Energy bounds for the spin-½ XX–Ising chain with copper-mean bonds

An infinite chain has spins Sₙ of length ½ (ħ = 1). A bond of type A adds 0.5 (SˣₙSˣₙ₊₁ + SʸₙSʸₙ₊₁) to H, and one of type B adds SᶻₙSᶻₙ₊₁. The letters are those of the infinite word that A → ABB, B → A generates. Bound the ground-state energy per site, e.

Bounds are rounded outwards (lower ones down, upper ones up). Gaps come from the printed bounds.

The word begins ABBAAABBABBABBAAABBAAABB. The letter counts transform by [[1, 1], [2, 0]], with leading eigenvalue 2, so A and B have frequencies 1/2 and 1/2. Counting longer words in the substituted ones gives theirs likewise. Share each term equally among the windows of three spins that hold it. H is the sum of the windows' operators, so e is at least the mean of their lowest levels.

bonds | frequency | operator | lowest level
AA | 1/4 | 0.25 (Sˣ₁Sˣ₂ + Sʸ₁Sʸ₂) + 0.25 (Sˣ₂Sˣ₃ + Sʸ₂Sʸ₃) | −√2/8 ≈ −0.1768
AB | 1/4 | 0.25 (Sˣ₁Sˣ₂ + Sʸ₁Sʸ₂) + 0.5 Sᶻ₂Sᶻ₃ | −√2/8 ≈ −0.1768
BA | 1/4 | 0.5 Sᶻ₁Sᶻ₂ + 0.25 (Sˣ₂Sˣ₃ + Sʸ₂Sʸ₃) | −√2/8 ≈ −0.1768
BB | 1/4 | 0.5 Sᶻ₁Sᶻ₂ + 0.5 Sᶻ₂Sᶻ₃ | −0.25

So e ≥ −0.1951.

On four spins equal shares give −0.1924. Shares may depend on the word, if they still add up along the chain. These optimized and rounded ones do better:

bonds | frequency | operator | lowest level
AAA | 1/8 | 0.1 (Sˣ₁Sˣ₂ + Sʸ₁Sʸ₂) + 0.3 (Sˣ₂Sˣ₃ + Sʸ₂Sʸ₃) + 0.1 (Sˣ₃Sˣ₄ + Sʸ₃Sʸ₄) | −√13/20 ≈ −0.1803
AAB | 1/8 | 0.1 (Sˣ₁Sˣ₂ + Sʸ₁Sʸ₂) + 0.4 (Sˣ₂Sˣ₃ + Sʸ₂Sʸ₃) + Sᶻ₃Sᶻ₄ | −0.3440
ABB | 1/4 | 0 | 0
BAA | 1/8 | Sᶻ₁Sᶻ₂ + 0.4 (Sˣ₂Sˣ₃ + Sʸ₂Sʸ₃) + 0.1 (Sˣ₃Sˣ₄ + Sʸ₃Sʸ₄) | −0.3440
BAB | 1/8 | Sᶻ₁Sᶻ₂ + 0.5 (Sˣ₂Sˣ₃ + Sʸ₂Sʸ₃) + Sᶻ₃Sᶻ₄ | −√5/4 ≈ −0.5590
BBA | 1/4 | 0 | 0

So e ≥ −0.1785.

On five spins equal shares give −0.1868. These optimized and rounded ones do better:

bonds | frequency | operator | lowest level
AAAB | 1/8 | 0.1 (Sˣ₁Sˣ₂ + Sʸ₁Sʸ₂) + 0.3 (Sˣ₂Sˣ₃ + Sʸ₂Sʸ₃) + 0.4 (Sˣ₃Sˣ₄ + Sʸ₃Sʸ₄) + Sᶻ₄Sᶻ₅ | −0.44514
AABB | 1/8 | 0 | 0
ABBA | 1/4 | 0 | 0
BAAA | 1/8 | Sᶻ₁Sᶻ₂ + 0.4 (Sˣ₂Sˣ₃ + Sʸ₂Sʸ₃) + 0.2 (Sˣ₃Sˣ₄ + Sʸ₃Sʸ₄) + 0.1 (Sˣ₄Sˣ₅ + Sʸ₄Sʸ₅) | −0.40687
BABB | 1/8 | 0.5 Sᶻ₁Sᶻ₂ + 0.3 (Sˣ₂Sˣ₃ + Sʸ₂Sʸ₃) + 0.5 Sᶻ₃Sᶻ₄ | −√34/20 ≈ −0.29155
BBAA | 1/8 | 0 | 0
BBAB | 1/8 | 0.5 Sᶻ₂Sᶻ₃ + 0.2 (Sˣ₃Sˣ₄ + Sʸ₃Sʸ₄) + 0.5 Sᶻ₄Sᶻ₅ | −√29/20 ≈ −0.26926

So e ≥ −0.1767.

From above, cut the chain into blocks in symmetrized ground states, so that cut bonds average to zero. For example, open blocks have ground energies −0.250 for A, −0.250 for B, −0.559 for AAA, −0.543 for AAB, −0.604 for ABB and −0.559 for BAB. Optimized cuts give e ≤ −0.124 for blocks of up to 2 spins, −0.156 for 4, −0.165 for 6, −0.1679 for 8, −0.1692 for 10, −0.1706 for 12 and −0.1715 for 14. With up to six, the main blocks are BBAA (62% of the spins) and BBABB (38%). After 10 substitutions A and B become blocks of 1365 and 683 spins that tile the chain with the frequencies of A and B. On them, matrix-product states of bond dimension 16 have energies of at most −239.689 and −119.844, so the mean energy over the mean length gives e ≤ −0.17555.

In the optimized lower bounds below, each window may pass to the next any operator on their common spins, which can beat the shares printed above. A gap is the distance to −0.17555, as a fraction of |e| ≈ 0.17555.

spins | words | equal shares | gap | optimized | gap | time
3 | 4 | −0.1951 | 11% | −0.1951 | 11% | 0.07 s
4 | 6 | −0.1924 | 9.6% | −0.1774 | 1.1% | 0.2 s
5 | 7 | −0.1868 | 6.4% | −0.17573 | 0.10% | 0.3 s
6 | 8 | −0.1846 | 5.2% | −0.17573 | 0.10% | 1 s
7 | 10 | −0.1831 | 4.3% | −0.17573 | 0.10% | 9 s

Hence −0.17573 ≤ e ≤ −0.17555. The lower bound comes from the optimized windows of five spins in this table, by a separate certificate that is not printed.